Random pinning in a harmonic dice lattice: the zero-point energy

Atoms of mass 1 on the infinite dice lattice (a triangular array of A sites, with a B site in every triangle joined to its corners) have one displacement x each. An A site (1/3 of all) has 6 neighbours, and a B site has 3 neighbours. A bond costs ½K(x_i − x_j)², with K = 1, and each B site has a tether 2x². Independently, with probability 1/4, each tether has its stiffness multiplied by 16.
Bound the quantum ground-state energy per atom, e, with ħ = 1.

Bounds and ranges, including those in percent, are rounded outwards (lower ends down, upper ends up). Gaps and other percentages come from the printed bounds.

Let ξ = 1 or 16 be the factor on a tether's stiffness, so that ξ_k = ⟨ξᵏ⟩ = 19/4, 259/4, 4099/4, 65539/4, 1048579/4. With D the force-constant matrix in mass-weighted coordinates, e = ½ tr √D per atom. This is 1.273673 to 1.273674 if every ξ = 1, and 3.134336 to 3.134337 if every ξ = 16. It is jointly concave in the ξ's and, as a trace norm, jointly convex in their square roots. By Jensen's inequality, the uniform crystal with ξ = 19/4 gives e ≤ 1.966, and that with ξ = 49/16 = ⟨√ξ⟩² gives e ≥ 1.701. Raising one ξ lowers D^(−1/2), and with it the slope of e in any other, so e is also concave in the probability. Two pure domains thus give e ≥ 3/4 × 1.273673 + 1/4 × 3.134336 ≥ 1.738.

At most μ₀ = 1 mode per atom can have ω > 0. The moments μ_k = tr Dᵏ per atom are sums over closed walks on the atoms. Staying has the weight 6/m on A and (3 + 4ξ)/m on B, and stepping along a bond −K/m. Using one tether j times brings a factor ξ_j:
μ₁ = 4 + (8/3)ξ₁ = 50/3
μ₂ = 22 + 16ξ₁ + (32/3)ξ₂ = 2366/3
μ₃ = 144 + 96ξ₁ + 96ξ₂ + (128/3)ξ₃ = 151616/3
μ₄ = 1030 + 672ξ₁ + 704ξ₂ + 512ξ₃ + (512/3)ξ₄ = 10112426/3
μ₅ = 7704 + 5440ξ₁ + 5280ξ₂ + 4480ξ₃ + 2560ξ₄ + (2048/3)ξ₅ = 677606240/3

Now 2e sums ω over the modes, and μ_k sums ω²ᵏ. By Hölder's inequality, e ≤ ½√(μ₀μ₁) ≤ 2.0413 and e ≥ ½√(μ₁³/μ₂) ≥ 1.2114. Polynomials that are nonnegative for ω ≥ 0 and have no odd power beyond ω, summed over the modes, do better:
(ω − 3)²(ω − 8)²(ω² + 22ω + 145) = ω⁶ − 170ω⁴ + 13465ω² − 63888ω + 83520 ≥ 0, so 127776e ≤ 83520μ₀ + 13465μ₁ − 170μ₂ + μ₃, or e ≤ 1.7563.
ω(ω − 3)²(ω − 8)²(145ω³ + 3190ω² + 23929ω + 63888) = 145ω⁸ − 21746ω⁶ + 1037665ω⁴ − 19949760ω² + 36799488ω ≥ 0, so 73598976e ≥ 19949760μ₁ − 1037665μ₂ + 21746μ₃ − 145μ₄, or e ≥ 1.6898.

Such polynomials with n double roots need the moments up to μ_2n, and the best roots are Gauss nodes. The moments are exact, from an expansion in the fluctuations of ξ with the listed number of terms.
n | μ_2n/μ_(2n−1) | terms | e ≥ | e ≤ | gap/upper bound | seconds from n − 1 to n
2 | 66.7 | 39 | 1.713 | 1.748 | 2.0% | 0.003
3 | 67.0 | 108 | 1.73651 | 1.73938 | 0.17% | 0.003
4 | 67.0 | 291 | 1.73728 | 1.73912 | 0.11% | 0.006
5 | 67.0 | 744 | 1.738807 | 1.739025 | 0.013% | 0.007
6 | 67.0 | 1878 | 1.738983 | 1.739006 | 0.0013% | 0.01
8 | 67.0 | 11235 | 1.739001 | 1.739004 | 0.00017% | 0.06
In all, 1.739001 ≤ e ≤ 1.739004.

The random mixture lies 0.009% to 0.010% above two pure domains. At other probabilities, with n = 13:
probability | μ₁ | μ₂ | e ≥ | e ≤ | excess over domains
0.1 | 32/3 | 1034/3 | 1.459820 | 1.459821 | 0.005% to 0.006%
0.5 | 80/3 | 4586/3 | 2.204218 | 2.204219 | 0.009% to 0.010%
0.75 | 110/3 | 6806/3 | 2.669326 | 2.669327 | 0.005% to 0.006%
0.9 | 128/3 | 8138/3 | 2.948343 | 2.948344 | 0.002% to 0.003%